Weighted clusters for the spin-1 Heisenberg model in a field on the bilayer honeycomb lattice, J = (1, 1), h = 1.5

Spins 1 sit on the infinite bilayer honeycomb lattice. Its 2D cell has four sites (A1 to A4), and A2(−1,0) is A2 shifted by (−1,0) cells. Each cell's eight bonds form two symmetry classes:
class 1, J₁ = 1: A1–A2, A1–A2(−1,0), A1–A2(0,−1), A3–A4, A3–A4(1,0), A3–A4(0,1) (in a layer, making separate nets)
class 2, J₂ = 1: A1–A4, A2–A3 (rungs, making dimers)
H = Σ J Sᵢ·Sⱼ − h Σ Sᶻᵢ counts each bond once, with h = 1.5 and ħ = 1. Bound the ground-state energy per site, e.

Bounds are rounded outwards (lower ones down, upper ones up), and a tiny safety margin can shift even round values. Unless stated otherwise, gaps and percentages come from the printed numbers.

Let c₁, c₂ be the means of ⟨S·S⟩ over each class and m that of ⟨Sᶻ⟩ over the sites. Then e = 1.5 c₁ + 0.5 c₂ − 1.5 m. Let each bond take the field 0.375 |J| from each end. One bond has S·S = −2, −1, 1 at total spin 0, 1, 2, and its lowest levels there are −2, −1.375, 0.25. Term by term, e ≥ −2 × 2 = −4.0000.

Any state bounds e from above. These repeat a unit along the given cell vectors, perhaps with commuting or disjoint gates on top, so that interval arithmetic can evaluate them on the infinite lattice.
optimized unit | repeated by | e ≤
four unentangled spins | (1,0) (0,1) | −2.1406
four spins with 8 commuting gates exp(−iθSᶻSᶻ), one a bond, in local axes | (1,0) (0,1) | −2.3867
two 10-site clusters | (2,−5) (1,0) | −2.3220
two 10-site clusters joined by two 3-site and seven 2-site gates | (2,−3) (1,1) | −2.4033

For Anderson's cluster bound, spread one cell's total couplings, 6 for c₁, 2 for c₂ and −6 for m, over the matching terms in a cluster, to make an operator W. Averaged over its symmetry copies, ⟨W⟩ = 4e in the ground state, so e ≥ λ/4 for its lowest eigenvalue λ. The weights can be tuned, and other terms added with weights that cancel over equivalent places, since neither changes that average. These are five of 16 clusters tried with tuned weights, each the best trade-off of bound and simplicity in its size range, except II, picked as a weaker contrast:
I, A1 with three of its four neighbours: A1, A4, A2(−1,0), A2(0,−1)
II, a square: A1, A2, A3, A4
III, A1 with its four neighbours: A1, A4, A2, A2(−1,0), A2(0,−1)
IV, A1 with its four neighbours and two further sites: A1, A2, A4, A2(−1,0), A2(0,−1), A3(−1,0), A3(0,−1)
V, a class-2 bond with its six neighbours: A1, A4, A2, A3, A2(−1,0), A2(0,−1), A3(−1,0), A3(0,−1)

The table has certified lower bounds on e, with the number of free weights in brackets. The gap is from a row's best bound to the best trial state's energy, relative to that energy's magnitude, 2.4033.
cluster | sites | bonds by class | equal weights | tuned weights | added one- and two-site terms | added three-site terms | gap | seconds
I | 4 | 2+1 | −3.4366 | −2.7997 (2) | −2.7820 (7) | none free | 16% | 0.5
II | 4 | 2+2 | −3.2294 | none free | none free | none free | 34% | 0.3
III | 5 | 3+1 | −3.4001 | −2.6225 (2) | −2.6036 (7) | none free | 8.3% | 0.9
IV | 7 | 5+3 | −2.8428 | −2.6139 (7) | −2.5869 (54) | not run | 7.6% | 4
V | 8 | 6+4 | −2.7368 | −2.5931 (2) | −2.5739 (9) | not run | 7.1% | 4
On V, tuned weights close 43% of the gap from −2.7368 and added one- and two-site terms 5.8%.

Number the sites of V from 1 to 8. Each row's terms share its weight evenly.
for | terms | equal weight | mean in a ground state of that W | tuned weight
c₁ | 1–3, 1–5, 1–6, 2–4, 2–7, 2–8 | 6 | −1.274 | 6
c₂ | 1–2 | 0.5 | −0.858 | 1.9
c₂ | 3–4, 5–7, 6–8 | 1.5 | −0.917 | 0.1
m | 1, 2 | −1.5 | −0.130 | −3.7
m | 3, 4, 5, 6, 7, 8 | −4.5 | 0.377 | −2.3
Equal weights let m be −0.130 on site 1 but 0.377 on the equivalent site 3. Tuning gives these two terms the weights −1.9 and −0.38, and both means become 0.126 in a mixture of the tuned W's lowest states. For total Sᶻ = −1, 0, 1, 2, 3, W's lowest levels are −9.9456, −10.2451, −10.3725, −10.3645, −10.1979, and no other sector goes below the least of them. With these rounded weights, interval Cholesky factorization proves W ≥ −10.3726, so e ≥ −2.5932. The table's −2.5931 comes from a separate certificate, with the weights tuned to seven decimals.

That optimum still tells apart operators that the lattice makes equivalent. Added terms equalize the sets (a) and (b) in turn, each the best of up to four tried, using two of the seven further free weights.
set | added terms | mean just before its turn | weight
(a) | Sᶻ₁Sᶻ₂ | −0.263 | −0.74
(a) | Sᶻ₃Sᶻ₄, Sᶻ₅Sᶻ₇, Sᶻ₆Sᶻ₈ | −0.184 | 0.74
(b) | Sᶻ₁(Sᶻ₃)², Sᶻ₁(Sᶻ₅)², Sᶻ₁(Sᶻ₆)², Sᶻ₂(Sᶻ₄)², Sᶻ₂(Sᶻ₇)², Sᶻ₂(Sᶻ₈)² | 0.016 | −1.25
(b) | (Sᶻ₁)²Sᶻ₃, (Sᶻ₂)²Sᶻ₄, (Sᶻ₁)²Sᶻ₅, (Sᶻ₁)²Sᶻ₆, (Sᶻ₂)²Sᶻ₇, (Sᶻ₂)²Sᶻ₈ | 0.054 | 1.25
The five earlier weights are now 6, 2.16, −0.16, −2.59, −3.41. With this rounding, W ≥ −10.2995, so e ≥ −2.5749, a gain of 0.0183. With unrounded weights, the two steps bring 64% and 36% of the gain. The table's −2.5739 comes from a separate certificate, with all nine free weights tuned to seven decimals.

The best lower bound is the table's entry for V with added one- and two-site terms, whose certificate isn't printed. So −2.5739 ≤ e ≤ −2.4033, which is 0.2627 to 0.4333 below the unentangled state's −2.1406.
uncertified mean | optimum of cluster V | best trial state | difference × coefficient in e
c₁ | −1.2081 | −1.0673 | 0.2112
c₂ | −1.1702 | −1.1253 | 0.0225
m | 0.1178 | 0.1598 | −0.0630
The last column adds up to 0.1707, which differs from cluster V's gap of 0.1706 owing to rounding.

Retuning cluster IV, without added terms, at other values of h gives these bounds, beside its uncertified means:
h | e ≥ | c₁ | c₂ | m
0 | −2.5001 | −1.25 | −1.25 | 0.00
0.5 | −2.5121 | −1.25 | −1.24 | 0.05
1 | −2.5494 | −1.23 | −1.21 | 0.10
2 | −2.7009 | −1.16 | −1.11 | 0.20
2.5 | −2.8189 | −1.08 | −1.03 | 0.27
3.5 | −3.1297 | −0.93 | −0.84 | 0.38
Used as a trial state at another h, the original ground state has energy e + (−m)(h − 1.5), which can't be below that row's bound. Since e ≤ −2.4033, h = 3.5 gives m ≤ (−3.1297 + 2.4033)/(−2) ≤ 0.364 and h = 0 gives m ≥ (−2.5001 + 2.4033)/1.5 ≥ −0.065.